Moment hierarchy for the spin-1 Heisenberg model on a bond-depleted face-centred cubic lattice, J = (1, −1, 0.5)

Spins 1 sit on an infinite face-centred cubic lattice with 1/12 of its bonds removed. Its 3D cell has four sites (A1, A2, B1, B2), and B1(1,0,0) is B1 shifted by (1,0,0) cells. Each cell's 22 bonds form three symmetry classes:
class 1, J₁ = 1: A1–B1, A1–B1(1,0,0), A1–B1(0,−1,0), A1–B1(1,−1,0), A1–B2, A1–B2(1,0,0), A1–B2(0,1,0), A1–B2(1,1,0), A2–B1, A2–B1(−1,0,0), A2–B1(0,−1,0), A2–B1(−1,−1,0), A2–B2(0,0,−1), A2–B2(−1,0,−1), A2–B2(0,1,−1), A2–B2(−1,1,−1) (making a connected net)
class 2, J₂ = −1: B1–B1(1,0,0), B2–B2(0,1,0) (making chains)
class 3, J₃ = 0.5: A1–A1(1,0,0), A1–A1(0,1,0), A2–A2(1,0,0), A2–A2(0,1,0) (making sheets)
H = Σ J Sᵢ·Sⱼ counts each bond once, with ħ = 1. Bound the ground-state energy per site, e.

Bounds and proved ranges are rounded outwards (lower ends down, upper ends up), and a tiny safety margin can shift even round values. Gaps and percentages come from the printed numbers.

Let c₁, c₂, c₃ be the means of ⟨S·S⟩ over each class. Then e = 4c₁ − 0.5 c₂ + 0.5 c₃. Squares give a first bound. Their four-spin terms cancel by S×S = iS, and an unbonded pair is given its extreme S·S.
Let S be B1's spin, and L₁ the sum over A1, A1(−1,0,0), A1(0,1,0), A1(−1,1,0), A2, A2(1,0,0), A2(0,1,0), A2(1,1,0) and L₂ the sum over B1(1,0,0), B1(−1,0,0). For U = −9S − L₁ + 0.2 L₂ + iS×(L₁ − 0.2 L₂) and V = 9 + S·(L₁ − 0.2 L₂),
  0 ≤ U†·U + V² = 243 + 51S·L₁ − 10.92 S·L₂ + 3L₁² − 1.2 L₁·L₂ + 0.12 L₂².
On average S·L₁ = 8c₁, S·L₂ = 2c₂, L₁² ≤ 56 + 16c₃, L₁·L₂ ≥ −16 + 8c₁ and L₂² ≤ 6, so 398.4 c₁ − 21.84 c₂ + 48c₃ ≥ −430.92.
Multiplying by 0.01004 gives e ≥ −4.32644 + R, with the remainder R = 0.00007 c₁ − 0.28073 c₂ + 0.01808 c₃ (rounded away from zero). Since c₁ ≥ −2, c₂ ≤ 1 and c₃ ≥ −2, R ≥ −0.31703. So e ≥ −4.6435.

Any state bounds e from above. These repeat a unit along the given cell vectors, perhaps with commuting or disjoint gates on top, so that interval arithmetic can evaluate them on the infinite lattice.
optimized unit | repeated by | e ≤
four unentangled spins | (1,0,0) (0,1,0) (0,0,1) | −4 + 10⁻⁶
four spins with 22 commuting gates exp(−iθSᶻSᶻ), one a bond, in local axes | (1,0,0) (0,1,0) (0,0,1) | −4.2576
two 10-site clusters | (2,−3,0) (1,1,0) (0,0,1) | −4.1171
two 10-site clusters joined by six 3-site and one 2-site gate | (2,−3,0) (1,1,0) (0,0,1) | −4.1715

The matrix ⟨P†Q⟩ over any list of operators is positive semidefinite in every state. A ground state averaged over symmetries keeps its energy, so entries can be equated under translations and 16 point operations, and many vanish or coincide by spin symmetries and time reversal. Optimizing over the remaining entries, or moments, is a semidefinite program, whose dual certificate is verified in interval arithmetic. Lists are centred on A1 and B1, with 1 included, and reach is the sum of an operator's sites' distances from the centre, in bonds. For example, with A1, B1, A1(1,0,0) as sites 0 to 2, the matrix's real part, summed over components, includes
P \ Q | S₀ | S₁ | S₂ | iS₀×S₁ | iS₀×S₂
S₀ | 2 | c₁ | c₃ | −c₁ | −c₃
S₁ | c₁ | 2 | ⟨S₁·S₂⟩ | c₁ | 0
S₂ | c₃ | ⟨S₁·S₂⟩ | 2 | 0 | c₃
iS₀×S₁ | −c₁ | c₁ | 0 | 4 − c₁ − ⟨(S₀·S₁)²⟩ | 2⟨S₁·S₂⟩ − Re⟨(S₀·S₁)(S₀·S₂)⟩
iS₀×S₂ | −c₃ | 0 | c₃ | 2⟨S₁·S₂⟩ − Re⟨(S₀·S₁)(S₀·S₂)⟩ | 4 − c₃ − ⟨(S₀·S₂)²⟩

rung | operators added (how many at each centre) | moments | e ≥ | relative gap to −4.2576 | uncertified c₁, c₂, c₃ | seconds
1 | Sᵢ to reach 1 (13+11) | 17 | −8.0001 | 88% | −2.00, 2.00, 2.00 | <0.1
2 | Sᵢ to reach 2 (55+53) | 75 | −8.0001 | 88% | −2.00, 2.00, 2.00 | <0.1
3 | Sᵢ·Sⱼ on bonds to reach 3 (108+100) | 505 | −8.0001 | 88% | −2.00, 2.00, 2.00 | 0.3
4 | Sᵢ×Sⱼ on bonds to reach 3 (108+100) | 1291 | −4.4170 | 3.7% | −1.10, 0.97, 0.95 | 2
5 | rank-2 SᵢSⱼ on bonds to reach 3 (108+100) | 1291 | −4.4168 | 3.7% | −1.10, 0.97, 0.95 | 2
6 | Sᵢ to reach 3 (147+145); Sᵢ·Sⱼ on bonds to reach 5 (412+390); Sᵢ×Sⱼ on bonds to reach 4 (200+188); rank-2 SᵢSⱼ on bonds to reach 4 (200+188) | 3670 | −4.3931 | 3.2% | −1.10, 0.97, 0.95 | 77
Rank 2 is the symmetric traceless part of the tensor product. The levels of a bond require −c₂ ≥ −1, but rungs 1, 2 and 3 have −2.00, −2.00 and −2.00. Rung 4 has −0.97.

Starting from rung 5's −4.4168, each group of operators is either dropped or extended by one shell, and the extensions' gains were used to choose rung 6:
operators | e ≥ if dropped | next reach (how many) | moments | e ≥ if extended
Sᵢ | −6.1390 | 3 (147+145) | 1414 | −4.3934
Sᵢ·Sⱼ on bonds | −5.5195 | 4 (200+188) | 1709 | −4.4168
Sᵢ×Sⱼ on bonds | −8.0001 | 4 (200+188) | 2120 | −4.4134
rank-2 SᵢSⱼ on bonds | −4.4170 | 4 (200+188) | 2538 | −4.4168
Dropping Sᵢ×Sⱼ on bonds costs most, 3.5833 or 2251% of that rung's gap. Of the extensions that were run, that of Sᵢ gains most, 0.0234 or 15% of that rung's gap.

Rung 6 raises the −4.6435 worked out above to −4.3931, with a separate certificate that isn't printed. So −4.3931 ≤ e ≤ −4.2576, which is 0.2576 to 0.3931 below the unentangled state's −4. Minimizing and maximizing a mean under rung 5 and e ≤ −4.2576 bounds it too.
symmetry-averaged mean | rung 6, uncertified | best trial state | proved range
c₁ | −1.096 | −1.064 | −1.104 to −1.007
c₂ | 0.972 | 0.967 | ≥ 0.809
c₃ | 0.953 | 0.967 | ≥ 0.519
S·S on A1–A2(1,0,0) (2 steps) | 1.039 | not run | ≥ 0.455
S·S on A1–A1(1,1,0) (2 steps) | 1.005 | not run | ≥ 0.597
S·S on A1–B1(0,0,1) (3 steps) | −0.986 | not run | −1.147 to −0.595
S·S on A1–B1(−1,1,0) (3 steps) | −0.970 | not run | not run

At other values of J₂, rung 5 and a state with commuting gates, its repeating unit and angles chosen afresh for each row, give these bounds, beside the rung's uncertified means:
J₂ | e ≥ | e ≤ | relative gap | c₁ | c₂ | c₃ | S·S on A1–A2(1,0,0)
−1.75 | −4.7826 | −4.6209 | 3.5% | −1.10 | 0.98 | 0.96 | 1.05
−1.5 | −4.6604 | −4.4997 | 3.6% | −1.10 | 0.98 | 0.95 | 1.05
−1.25 | −4.5384 | −4.3786 | 3.6% | −1.10 | 0.97 | 0.95 | 1.05
−0.75 | −4.2955 | −4.1367 | 3.8% | −1.10 | 0.97 | 0.95 | 1.05
−0.5 | −4.1745 | −4.0160 | 3.9% | −1.10 | 0.97 | 0.95 | 1.05
0 | −3.9342 | −3.7749 | 4.2% | −1.10 | 0.96 | 0.94 | 1.05